Exactly solvable pieces for the spin-1 Heisenberg model on the doubly decorated triangular lattice, J = (1, 1/2)

Spins 1 sit on the infinite triangular lattice with two extra sites in a row on every bond. Its 2D cell has seven sites (A, B1 to B6), and B2(−1,0) is B2 shifted by (−1,0) cells. Each cell's nine bonds form two symmetry classes:
class 1, J₁ = 1: A–B1, A–B2, A–B3, A–B4, A–B5, A–B6 (making six-arm stars)
class 2, J₂ = 1/2: B1–B2(−1,0), B3–B5(0,1), B4–B6(−1,1) (making dimers)
H = Σ J Sᵢ·Sⱼ counts each bond once, with ħ = 1. Bound the ground-state energy per site, e.

Decimal bounds are rounded outwards (lower ones down, upper ones up). Gaps and percentages come from the printed numbers.

Let cₖ be the mean of ⟨S·S⟩ over class k. The classes have 6/7 and 3/7 bonds per site, so e = (6/7)c₁ + (3/14)c₂. An operator inequality on a small piece, averaged over its symmetry copies, constrains c₁ and c₂ in any state. Minimizing e under such constraints gives a lower bound. A piece's sites are numbered as listed, and a sum of spins shares its letter with its quantum number.

Single bonds allow −2 ≤ c₁, c₂ ≤ 1, so e ≥ −15/7, with the optimum c = (−2, −2).

Stars.
(a) On the two-arm star {B1, A, B2(−1,0)}, K = S₂+S₃ and T = S₁+K give S₁·K = (1/2)T(T+1) − (1/2)K(K+1) − 1, with minimum −3 at (K, T) = (2, 1) (next −2 at (1, 0), then −1 at (1, 1) and (2, 2)). Its bonds 1–2 (class 1) and 1–3 (class 2) give c₁ + c₂ ≥ −3, which the last optimum's −4 violates.
(b) On the six-arm star {A, B1, B2, B3, B4, B5, B6}, K = S₂+…+S₇ and T = S₁+K give S₁·K = (1/2)T(T+1) − (1/2)K(K+1) − 1, with minimum −7 at (K, T) = (6, 5) (next −6 at (5, 4), then −5 at (4, 3)). Its six bonds of class 1 give 6c₁ ≥ −7, which the last optimum's −12 violates.
By (a) and (b), e = (3/14)(c₁ + c₂) + (3/28)(6c₁) ≥ −9/14 − 3/4 = −39/28, now at c = (−7/6, −11/6).

Trial states give upper bounds.
Point the spins in a plane, with A at 0°, B1 at 165°, B2 at 195°, B3 at 165°, B4 at 195°, B5 at 195°, B6 at 165°, and turn them by 240° and 120° per cell along the two axes. Then c₁ = cos 165° and c₂ = cos 150°, so e ≤ −1.0135.
Put B1, B2, B3, B4, B5 and B6 down and A up, reversing with each step along the second axis. Then 6 of 6 and 2 of 3 bonds are antiparallel, so c = (−1, −1/3) and e ≤ −13/14 < −0.9285.
On each antiparallel bond, with i up and j down, now apply exp(−2iθ SˣᵢSʸⱼ), and write s = sin θ, u = cos θ. These gates commute, and a partner of spin S shortens a site's mean spin by u^(2S). Summing 2S over a site's partners gives m = 12 (A), 2 (B1, B2) and 4 (B3, B4, B5, B6). With g = uᵐ⁻¹, a gated bond's ⟨S·S⟩ is multiplied by gᵢgⱼ + s(gᵢ + gⱼ), and any other's by u^(2S) for each partner that its ends don't share:
  c₁ = −(1/3)u¹² − (2/3)u¹⁴ − (1/3)su − (2/3)su³ − su¹¹
  c₂ = (1/3)u⁴ − (2/3)u⁶ − (4/3)su³
At s = 0.15, c ≈ (−1.1377, −0.4975) and e ≤ −1.0817.
Or isolate the six-arm star {A, B1, B2, B3, B4, B5, B6}, repeated in every cell. Rotation-averaged ground states make all other bonds vanish. On {A, B1, B2, B3, B4, B5, B6}, the levels are those of (b). So e ≤ (−7)/7 = −1.

Each row keeps the pieces above it, except in the last column. Gaps run from the exact fractions above to the −1.0817 of the gated state, relative to its magnitude.
pieces added | inequalities kept for these pieces (the strongest for each left side) | e ≥ | gap | e ≥ from these and single bonds
single bonds | 4 | −2.1429 | 98% | −2.1429
stars | 2 | −1.3929 | 29% | −1.3929

So −1.3929 ≤ e ≤ −1.0817. The gated state leaves slack 1.3648 in (a) and 0.1738 in (b). Multiplied by 3/14 and 3/28, that is 94% and 6% of the gap of 0.3112. With e ≤ −1.0817, the inequalities above force −1.167 ≤ c₁ ≤ −0.761; c₂ ≤ −0.381.